A one-dimensional cluster A₂B₂ with contact forces

The real line holds two bosons A of mass 9 and two bosons B of mass 5. H = Σpᵢ²/2mᵢ + Σgᵢⱼδ(xᵢ − xⱼ) over six pairs (ħ = 1), where g(AA) = −4, g(AB) = −1 and g(BB) = 1. Is A₂B₂ stable, and where is the bottom E of its spectrum?

Decimal bounds, including those on the margin of stability, are rounded outwards (lower ones down, upper ones up). Percentages come from the printed bounds.

A pair of reduced mass μ has the cusp exp(−κ|x|), with κ = −μg: κ(AA) = 4 × 9/2 = 18, κ(AB) = 1 × 45/14 = 45/14 and κ(BB) = −1 × 5/2 = −5/2. So A₂ is bound at −½ × 18 × 4 = −36 and AB is bound at −½ × 45/14 × 1 = −45/28.

Hall–Post: the internal kinetic energy is the sum of the pairs' relative ones with weights (mᵢ + mⱼ)/28, and each weight divides that pair's energy. Dropping the BB repulsion leaves E ≥ −36/(9/14) − 4 × (45/28)/(1/2) = −482/7 ≥ −68.8572.

Barta: E is at least the least Hψ/ψ of any positive ψ. The product ψ of the six cusps cancels every δ, and decays in each gap at the rate a = Σκ of the pairs spanning it. With vᵢ = −∂ᵢ ln ψ/mᵢ, the four orderings up to reflection have
ordering | a | v | Hψ/ψ = −Σ½mv² | probability, rounded to sum to 1
AABB | 171/7, 90/7, 55/14 | −19/7, 9/7, 25/14, 11/14 | −3249/98 − 729/98 − 3125/392 − 605/392 = −1403/28 | 0.2893
ABAB | 171/7, 307/14, 55/14 | −19/7, 1/2, 2, 11/14 | −3249/98 − 5/8 − 18 − 605/392 = −1493/28 | 0.1696
ABBA | 171/7, 307/14, 171/7 | −19/7, 1/2, −1/2, 19/7 | −3249/98 − 5/8 − 5/8 − 3249/98 = −13241/196 | 0.0137
BAAB | 55/14, 307/14, 55/14 | −11/14, −2, 2, 11/14 | −605/392 − 18 − 18 − 605/392 = −7661/196 | 0.5274
The least value, in ABBA, proves E ≥ −13241/196 ≥ −67.5562. The probabilities go as 1/Πa, halved for ABBA and BAAB with no separate mirror image, and averaging with their unrounded values gives E ≤ −45.0781.

The v need not be a gradient. Squaring ∂ᵢ + mᵢvᵢ proves E ≥ −max Σ½mv² whenever the separation speeds of two neighbours, before and after their exchange, add up to at least −2g: 8 for AA, 2 for AB and −2 for BB. The optimum rounds to this, with v reversed and negated in mirror images.
ordering | v | Σ½mv²
AABB | −2.61, 1.39, 1.59, 0.59 | 46.5394
ABAB | −2.5, 0.05, 1.85, 1.11 | 46.61275
ABBA | −2.24, 0.5, −0.5, 2.24 | 46.4084
BAAB | −1.45, −2, 2, 1.45 | 46.5125
In AABB, for instance, AA has 2 × 4 = 8, AB has 0.2 + 1.8 = 2 with ABAB and BB has 2 × (−1) = −2. Hence E ≥ −46.61275.

For an upper bound, let the rate in a gap depend freely on the two groups that it separates: a = 23.9 for A–AB₂, 5.6 for B–A₂B, 12.9 for A₂–B₂ and 23.3 for AB–AB.
ordering | probability | v | Σ½mv² | contacts Σga
AABB | 0.3571 | −239/90, 11/9, 1.46, 1.12 | 46.92 | −95.6 − 12.9 + 5.6 = −102.9
ABAB | 0.1977 | −239/90, 0.12, 59/30, 1.12 | 52.31 | −23.9 − 23.3 − 5.6 = −52.8
ABBA | 0.0232 | −239/90, 0.12, −0.12, 239/90 | 63.54 | −23.9 + 23.3 − 23.9 = −24.5
BAAB | 0.4220 | −1.12, −59/30, 59/30, 1.12 | 41.08 | −5.6 − 93.2 − 5.6 = −104.4
The unrounded entries give E ≤ −45.9022, and sums of 3, 8 and 24 such functions, with identical particles told apart and then symmetrized, give −46.0112, −46.0886 and −46.1197 (1.4 s).

Against E ≤ −46.1197, relative gaps are 49% for Hall–Post, 46% for Barta and 0.92% for the unrounded v, whose bound is −46.5423 (10 ms). Dropping the BB repulsion lowers that to −49.207. Uncertified, the optimum's multipliers (and the trial state) give probability 0.328 (0.386) to BAAB, 0.431 (0.384) to AABB and 0.212 (0.206) to ABAB, the trial state's three likeliest orderings, while ⟨δ⟩ is 18.40 (18.37) for AA, 5.32 (5.27) for AB and 1.79 (2.34) for BB.

The same bound on the fragments gives thresholds of at least −42.5256 for B + A₂B, −36 for A₂ + B₂, −45/14 for AB + AB and at least −2.6183 for A + AB₂. So A₂B₂ is stable, by at least 3.5941, or about 7.8% of |E|.